Weighted clusters for the spin-1/2 Heisenberg model on a six-coordinated trigonal net, J = (1, 0.2, 0.8)

Spins 1/2 sit on an infinite six-coordinated trigonal net. Its 3D cell has three sites (A1 to A3), and A2(0,0,−1) is A2 shifted by (0,0,−1) cells. Each cell's nine bonds form three symmetry classes:
class 1, J₁ = 1: A1–A2(0,0,−1), A1–A3(0,0,1), A2–A3 (making chains)
class 2, J₂ = 0.2: A1–A2, A1–A3, A2–A3(0,0,1) (making chains)
class 3, J₃ = 0.8: A1–A2(0,−1,0), A1–A3(−1,−1,0), A2–A3(−1,0,1) (making chains)
H = Σ J Sᵢ·Sⱼ counts each bond once, with ħ = 1. Bound the ground-state energy per site, e.

Bounds are rounded outwards (lower ones down, upper ones up). Unless stated otherwise, gaps and percentages come from the printed numbers.

Let c₁, c₂, c₃ be the means of ⟨S·S⟩ over each class. Then e = c₁ + 0.2 c₂ + 0.8 c₃. Adding angular momenta shows 2c₁ ≥ −1 on a two-arm star (A1, A2(0,0,−1), A3(0,0,1)), 2c₁ + 2c₃ ≥ −3/2 on a four-arm star (A1, A2(0,−1,0), A2(0,0,−1), A3(0,0,1), A3(−1,−1,0)) and c₁ + 2c₂ ≥ −3/4 on a triangle (A1, A2, A3). Multiplying by 0.05, 0.4 and 0.1 and summing gives e ≥ −0.7250.

Any state bounds e from above. These repeat a unit along the given cell vectors, perhaps with commuting or disjoint gates on top, so that interval arithmetic can evaluate them on the infinite lattice.
optimized unit | repeated by | e ≤
nine unentangled spins | (1,1,1) (1,0,−1) (0,1,−1) | −0.4141
nine spins with 27 commuting gates exp(−iθSᶻSᶻ), one a bond, in local axes | (1,1,1) (1,0,−1) (0,1,−1) | −0.5435
one 14-site and one 4-site cluster | (1,2,0) (1,0,2) (1,0,−1) | −0.4990
one 14-site and one 4-site cluster joined by three 4-site and two 3-site gates | (1,2,0) (1,0,2) (1,0,−1) | −0.5393

For Anderson's cluster bound, spread one cell's total couplings, 3 for c₁, 0.6 for c₂ and 2.4 for c₃, over the matching terms in a cluster, to make an operator W. Averaged over its symmetry copies, ⟨W⟩ = 3e in the ground state, so e ≥ λ/3 for its lowest eigenvalue λ. The weights can be tuned, and other terms added with weights that cancel over equivalent places, since neither changes that average. These are five of 46 clusters tried with tuned weights, each the best trade-off of bound and simplicity in its size range, except V, picked as a weaker contrast:
I, A1 with its six neighbours: A1, A2, A3, A2(0,0,−1), A3(0,0,1), A2(0,−1,0), A3(−1,−1,0)
II, A1 with its six neighbours and two further sites: A1, A2, A3, A2(0,0,−1), A3(0,0,1), A2(0,−1,0), A3(−1,−1,0), A2(0,0,1), A3(0,0,−1)
III, A1 with its six neighbours and four further sites: A1, A2, A3, A2(0,0,−1), A3(0,0,1), A2(0,−1,0), A3(−1,−1,0), A2(0,−1,−1), A3(−1,−1,1), A3(0,−1,0), A2(−1,−1,0)
IV, A1 with its six neighbours and six further sites: A1, A2, A3, A2(0,0,−1), A3(0,0,1), A2(0,−1,0), A3(−1,−1,0), A2(0,−1,−1), A3(−1,−1,1), A3(0,−1,0), A2(−1,−1,0), A1(0,−1,0), A1(−1,−1,0)
V, a class-1 bond with its nine neighbours and two further sites: A1, A2(0,0,−1), A3, A2, A1(0,0,−1), A3(0,0,1), A3(0,0,−1), A3(−1,0,0), A3(−1,−1,0), A2(0,−1,0), A1(0,1,−1), A1(−1,0,0), A2(−1,−1,−1)

The table has certified lower bounds on e, with the number of free weights in brackets. The gap is from a row's best bound to the best trial state's energy, relative to that energy's magnitude, 0.5435.
cluster | sites | bonds by class | equal weights | tuned weights | added pair terms | added four-site terms | gap | seconds
I | 7 | 3+4+2 | −0.8032 | −0.6800 (2) | none free | none free | 25% | <0.1
II | 9 | 5+4+2 | −0.8799 | −0.6793 (3) | −0.6792 (5) | −0.6790 (11) | 25% | 0.1
III | 11 | 5+6+4 | −0.8017 | −0.6717 (5) | −0.6526 (12) | −0.6500 (36) | 20% | 1
IV | 13 | 7+10+4 | −0.7981 | −0.6694 (8) | −0.6455 (23) | not run | 19% | 3
V | 13 | 5+8+4 | −0.7549 | −0.6790 (6) | −0.6449 (19) | not run | 19% | 3
On V, tuned weights close 36% of the gap from −0.7549 and added pair terms 16%.

Number the sites of IV from 1 to 13. Each row's terms share its weight evenly.
for | terms | equal weight | mean in a ground state of that W | tuned weight
c₁ | 1–4, 1–5 | 6/7 | −0.417 | 2.683
c₁ | 2–3 | 3/7 | −0.748 | 0
c₁ | 6–10, 7–11 | 6/7 | −0.552 | 0.253
c₁ | 8–12, 9–13 | 6/7 | −0.627 | 0.064
c₂ | 1–2, 1–3 | 0.12 | −0.001 | 0.175
c₂ | 2–5, 3–4 | 0.12 | −0.021 | 0.107
c₂ | 6–12, 7–13 | 0.12 | 0.042 | 0.105
c₂ | 8–10, 9–11 | 0.12 | 0.044 | 0.141
c₂ | 10–12, 11–13 | 0.12 | −0.058 | 0.072
c₃ | 1–6, 1–7 | 1.2 | −0.257 | 2.139
c₃ | 6–9, 7–8 | 1.2 | −0.331 | 0.261
Equal weights let c₁ be −0.748 on 2–3 but −0.417 on the equivalent 1–4. Tuning gives these two terms the weights 0 and 1.3, and both means become −0.419 in a mixture of the tuned W's lowest states. For total Sᶻ = 1/2, 3/2, 5/2, 7/2, 9/2, W's lowest levels are −2.0085, −2.0085, −1.9900, −1.9241, −1.7752, and no other sector goes below the least of them. With these rounded weights, interval Cholesky factorization proves W ≥ −2.0085, so e ≥ −0.6695. The table's −0.6694 comes from a separate certificate, with the weights tuned to seven decimals.

That optimum still tells apart operators that the lattice makes equivalent. Added terms equalize the sets (a), (b) and (c) in turn, each the best of up to four tried, using seven of the 15 further free weights.
set | added terms | mean just before its turn | weight
(a) | S·S on 1–12, 1–13 | −0.029 | 0.36
(a) | S·S on 2–6, 3–7 | 0.008 | 0.034
(a) | S·S on 4–8, 5–9 | −0.192 | −0.207
(a) | S·S on 6–11, 7–10 | −0.192 | −0.187
(b) | S·S on 1–8, 1–9 | 0.091 | −0.314
(b) | S·S on 6–7 | 0.147 | 0.314
(c) | S·S on 1–10, 1–11 | 0.179 | −0.467
(c) | S·S on 2–9, 3–8 | 0.036 | −0.029
(c) | S·S on 4–7, 5–6 | 0.203 | 0.4
(c) | S·S on 6–13, 7–12 | 0.209 | 0.096
The eleven earlier weights are now 3.073, 0, −0.076, 0.003, 0.33, 0.185, 0.112, 0.004, −0.031, 2.411, −0.011. With this rounding, W ≥ −1.9407, so e ≥ −0.6469, a gain of 0.0226. With unrounded weights, the three steps bring 64%, 24% and 12% of the gain. The table's −0.6455 comes from a separate certificate, with all 23 free weights tuned to seven decimals.

The best lower bound is the table's entry for V with added pair terms, whose certificate isn't printed. So −0.6449 ≤ e ≤ −0.5435, which is 0.1294 to 0.2308 below the unentangled state's −0.4141. Diagonalizing 18 sites with periods (1,2,0) (1,0,1) (1,0,−2) gives an uncertified −0.5094, which the upper bound rules out for the infinite lattice.
uncertified mean | optimum of cluster V | best trial state | difference × coefficient in e
c₁ | −0.4080 | −0.3272 | 0.0808
c₂ | −0.0017 | 0.0301 | 0.0064
c₃ | −0.2957 | −0.2781 | 0.0141
The last column adds up to 0.1013, which differs from cluster V's gap of 0.1014 owing to rounding.

Retuning cluster IV, without added terms, at other values of J₃ gives these bounds, beside its uncertified means:
J₃ | e ≥ | c₁ | c₂ | c₃
0.2 | −0.5246 | −0.49 | −0.01 | −0.15
0.4 | −0.5619 | −0.47 | −0.01 | −0.22
0.6 | −0.6111 | −0.45 | −0.01 | −0.27
1 | −0.7348 | −0.39 | −0.005 | −0.34
1.2 | −0.8053 | −0.37 | −0.002 | −0.36
1.6 | −0.9574 | −0.33 | 0.004 | −0.39
Used as a trial state at another J₃, the original ground state has energy e + (c₃)(J₃ − 0.8), which can't be below that row's bound. Since e ≤ −0.5435, J₃ = 1.6 gives c₃ ≥ (−0.9574 + 0.5435)/0.8 ≥ −0.518 and J₃ = 0.2 gives c₃ ≤ (−0.5246 + 0.5435)/(−0.6) ≤ −0.031.